A four-state model of the π population of O4 in 1,4-dioxin, bounded by hand

1,4-Dioxin, C₄H₄O₂, is the planar ring O–CH–CH–O–CH–CH, numbered 1 to 6 in that order. The ring atoms lie on a circle in the yz plane, with z pointing from its centre to O1 and numbers increasing from +z towards +y, and outside bonds are radial. Its bonds, and their symmetric copies, are O1–C2 = 1.37, C2–C3 = 1.34 and C–H = 1.09 Å. Take the Coulomb Hamiltonian Ĥ of 8 π electrons (36 more are frozen) in 6 orbitals: π₁² π₂² π₃² π₄² of Hartree–Fock (RHF) in cc-pVDZ, and the 2 virtual π combinations closest to the STO-3G space. A is the π population of O4, the number of electrons in its atomic orbital, averaged over its D₂h images. Atomic orbitals are the valence STO-3G functions, projected on the active orbitals and Löwdin-orthogonalized.

Keep only the RHF determinant Φ and the normalized parts π₃ π₄ → π₅ π₆ of ĤΦ, π₂ → π₆ of AΦ and π₃² → π₅² of ĤΦ. In that order, rounding defines a finite model. With rows separated by semicolons, the energy above Φ's, in 0.01 Eh, is
H = [0, 12, 0, 8; 12, 99, −1, −11; 0, −1, 67, 0; 8, −11, 0, 78],
and A = 1.8704 + 0.01B, with
B = [0, 0, 24, 0; 0, −13, 0, 0; 24, 0, −37, 0; 0, 0, 0, 0].
Enclose ⟨B⟩ in the lowest eigenvector ψ of H, whose eigenvalue is E₀. Bounds are rounded outwards.

The bounds on s² and 2sΔ, and the second proof's energy U, are rounded up before they are used. Widths and the percentage come from the printed numbers.

Without its first row and column, H has Gershgorin discs that start at 99 − 1 − 11 = 87, 67 − 1 = 66 and 78 − 11 = 67. By interlacing, its second eigenvalue is at least β = 66. The discs of B give −61 ≤ B ≤ 24. A trial vector with mean energy U and variance σ² is within an angle of ψ whose sine s obeys s² ≤ σ²/(σ² + (β − U)²). If B has mean b and variance Δ² in it, splitting ψ along and across it gives b − 2sΔ − s²(b + 61) ≤ ⟨B⟩ ≤ b + 2sΔ + s²(24 − b).

Φ itself has U = b = 0, σ² = 12² + 8² = 208 and Δ² = 24² = 576. So s² ≤ 208/(208 + 66²) ≈ 0.0456, 2sΔ ≤ 10.3, and ⟨B⟩ lies in [−14, 12].

First-order perturbation theory gives (1, −12/99, 0/67, −8/78), and 20 times that rounds to v = (20, −2, 0, −2). Then v·v = 408, Hv = (−40, 64, 2, 26) and Bv = (0, 26, 480, 0), so U = −980/408 ≈ −2.40196, σ² = 6376/408 − U² ≈ 9.8580, b = −52/408 ≈ −0.127 and Δ² = 231076/408 − b² ≈ 566.3. So s² ≤ 9.8580/(9.8580 + 68.402²) ≈ 0.00211, 2sΔ ≤ 2.19, and ⟨B⟩ lies in [−2.5, 2.2].

Correcting each entry but the first by its residual over H_ii − U gives (20, −2 − 59.2/101.4, −2/69.4, −2 − 21.2/80.4), and 5 times that rounds to v = (100, −13, 0, −11). Then v·v = 10290, Hv = (−244, 34, 13, 85) and Bv = (0, 169, 2400, 0), so U = −25777/10290 ≈ −2.505053, σ² = 68086/10290 − U² ≈ 0.34142, b = −2197/10290 ≈ −0.214 and Δ² = 5788561/10290 − b² ≈ 562.5. So s² ≤ 0.34142/(0.34142 + 68.505²) ≈ 7.28×10⁻⁵, 2sΔ ≤ 0.405, and ⟨B⟩ lies in [−0.63, 0.20].

A second proof needs no gap. If H + λB − L is positive, its mean in ψ gives λ⟨B⟩ ≥ L − E₀ ≥ L − U, with U = −2.505 from the last v. Each L is just under the lowest eigenvalue of H + λB, found numerically, at the best of 12 round λ of each sign. For λ = 0.02 and L = −2.5188 that matrix is [2.5188, 12, 0.48, 8; 12, 101.2588, −1, −11; 0.48, −1, 68.7788, 0; 8, −11, 0, 80.5188]. Eliminating from the last row up, exactly but shown rounded, leaves [1.72395, 13.09291, 0.48; 13.09291, 99.75605, −1; 0.48, −1, 68.7788], then [1.7206, 13.09989; 13.09989, 99.74151], and finally 1.7206 − 13.09989²/99.74151 ≈ 9×10⁻⁵. All pivots are positive, so ⟨B⟩ ≥ (−2.5188 + 2.505)/0.02 = −0.69.

For λ = −0.02 and L = −2.5066 that matrix is [2.5066, 12, −0.48, 8; 12, 101.7666, −1, −11; −0.48, −1, 70.2466, 0; 8, −11, 0, 80.5066]. Eliminating from the last row up, exactly but shown rounded, leaves [1.71163, 13.09308, −0.48; 13.09308, 100.26362, −1; −0.48, −1, 70.2466], then [1.70835, 13.08625; 13.08625, 100.24938], and finally 1.70835 − 13.08625²/100.24938 ≈ 0.0001. All pivots are positive, so ⟨B⟩ ≤ (−2.5066 + 2.505)/(−0.02) = 0.08.

The two intervals are about equally wide. Together they put ⟨B⟩ in [−0.63, 0.08], and this model's ⟨A⟩ in [1.8641, 1.8712]. Diagonalization (uncertified) gives E₀ = −2.5094, a second eigenvalue of 67.0 against β = 66, and ⟨B⟩ = −0.304, of whose size the width is 234%. With all ¹Ag states of these orbitals, ⟨A⟩ would be 1.869; the bounds cover neither the truncation nor the rounding.